Whole electrons as constraints: the chlorite ion (ClO₂⁻) as the Cl–O1 bond stretches, (4e, 4o)

The model geometry is C2v, with these bond lengths in Å: each Cl–O 1.60. Angle: O1–Cl–O2 118°. From there Cl–O1 is set to r = 1.6, 3.2, 4 and 5.1 Å, the pieces moving rigidly. At each point H is the Coulomb Hamiltonian of 4 electrons in the 4 active orbitals of a ¹A′ CASSCF/def2-SVP solution, with 15 inner orbitals (11 a′, 4 a″) kept full. This finite model is defined by its integrals in double precision, and its lower bounds say nothing about the continuum.

The active orbitals are rotated to diagonalize their Löwdin population on one side of the bond, A (O1), assigned to A if that exceeds ½, and made natural within each side. At 5.1 Å, A has orbital 1 of these (Cs labels):
1 (a′): O1 2p
2 (a′): σ(Cl–O2); O2 2p 56%, Cl 3p 41%
3 (a′): O2 2p
4 (a′): σ*(Cl–O2); Cl 3p 50%, O2 2p 34%

E(r) is H's lowest singlet eigenvalue, in millihartree (mEh) from −608.778 hartree, and the stretching energy is E(5.1 Å) − E(1.6 Å). Do the density-matrix lower bounds share out fractions of an electron, and what does it buy to forbid that?

Energy bounds are rounded outwards (lower ones down, upper ones up). The gaps and percentages that follow come from the printed numbers, and are rounded up where marked ≤.

⟨H⟩ is linear in the one- and two-electron density matrices (the moments), so its minimum under conditions that every state obeys is a lower bound, here certified in interval arithmetic. The minimizing moments are called the optimum. With annihilators a, occupations n = a†a and their total N, ⟨B†B⟩ ≥ 0 for any linear combination B of monomials aa (D), a†a† (Q) or a†a (G). For aaa (T1) or a†aa (T2), the three-electron terms cancel in ⟨B†B + BB†⟩ ≥ 0. The moments are spin-invariant, and obey the sum rules ⟨X(N − 4)⟩ = ⟨XS_z⟩ = 0 for X = 1 or a†a.

A count K, meaning a sum of occupations with integer coefficients, has integer eigenvalues, so ⟨(K − j)(K − j − 1)⟩ ≥ 0 for every whole j. This cut is linear in the moments. It says that if ⟨K⟩ has the fractional part f, then K's variance is at least f(1 − f), where G only asks for 0.

Full CI gives a numerically exact trial state Ψ, and a stretching energy of 64.403 mEh. Each lower bound below is followed by its gap to the trial energy, as a share of that. N_A counts the active electrons on A, and is listed by its mean and variance (rounded and uncertified).
r | E ≤ | N_A in Ψ | E ≥ by DQG | its N_A | E ≥ by DQG+T1+T2 | its N_A
1.6 Å | 0.400 | 1.018, 0.361 | −0.030 (0.67%) | 1.018, 0.361 | 0.399 (≤ 0.0016%) | 1.018, 0.361
3.2 Å | 58.399 | 0.997, 0.003 | 56.679 (2.7%) | 0.993, 0.008 | 58.397 (≤ 0.0032%) | 0.997, 0.003
4 Å | 62.691 | 1.000, 0.000 | 61.719 (1.5%) | 0.997, 0.003 | 62.690 (≤ 0.0016%) | 1.000, 0.000
5.1 Å | 64.803 | 1.000, 0.000 | 63.927 (1.4%) | 0.998, 0.002 | 64.802 (≤ 0.0016%) | 1.000, 0.000
At 5.1 Å neither optimum clearly breaks the cut for N_A, but other counts can still be too sharp.

At 5.1 Å, Ψ has the leading weights |1210⟩ 0.977, |1012⟩ 0.020, |1111⟩ 0.0029 (digits are occupations), and the mean occupations 1.00, 1.96, 1.00, 0.04. The DQG optimum has 1.00, 1.95, 1.00, 0.05. A search over coefficients 0 and ±1 now adds, at first one at a time, cuts that are violated by over 0.001 (n with no arrow counts both spins). Each line describes the optimum under the cuts above it, only the first few are shown, and a sum marked ≈ was taken before rounding. From DQG, each line's cut is the best of up to six tried.

From DQG, where E ≥ 63.927:
K = n₂↑ + n₄ − n₁ has the mean 0.0250 and the variance 0.0219, below 0.0250×0.9750 = 0.0244 (in Ψ, 0.0217 and 0.0212). Imposing ⟨K(K − 1)⟩ ≥ 0 gives E ≥ 63.943, with 1.8% of the gap closed.

The lower bounds after up to 8 such cuts each, with the share of each gap that the cut for N_A alone closes, and that all of them close (– if the search found none violated by over 0.001 at the start, or there was no gap):
r | DQG and cuts | N_A alone | all cuts | DQG+T1+T2 and cuts | N_A alone | all cuts
1.6 Å | −0.030 (0.67%) | – | – | 0.399 (≤ 0.0016%) | – | –
3.2 Å | 56.679 (2.7%) | – | – | 58.397 (≤ 0.0032%) | – | –
4 Å | 61.729 (1.5%) | – | 1.0% | 62.690 (≤ 0.0016%) | – | –
5.1 Å | 63.943 (1.3%) | – | 1.8% | 64.802 (≤ 0.0016%) | – | –

At 5.1 Å, DQG with cuts (0.3 s, the whole search included) is still looser than DQG+T1+T2 without (0.1 s). In this orbital space the stretching energy is at least 63.927 − 0.400 = 63.527 mEh by DQG, and at least 64.802 − 0.400 = 64.402 by DQG+T1+T2.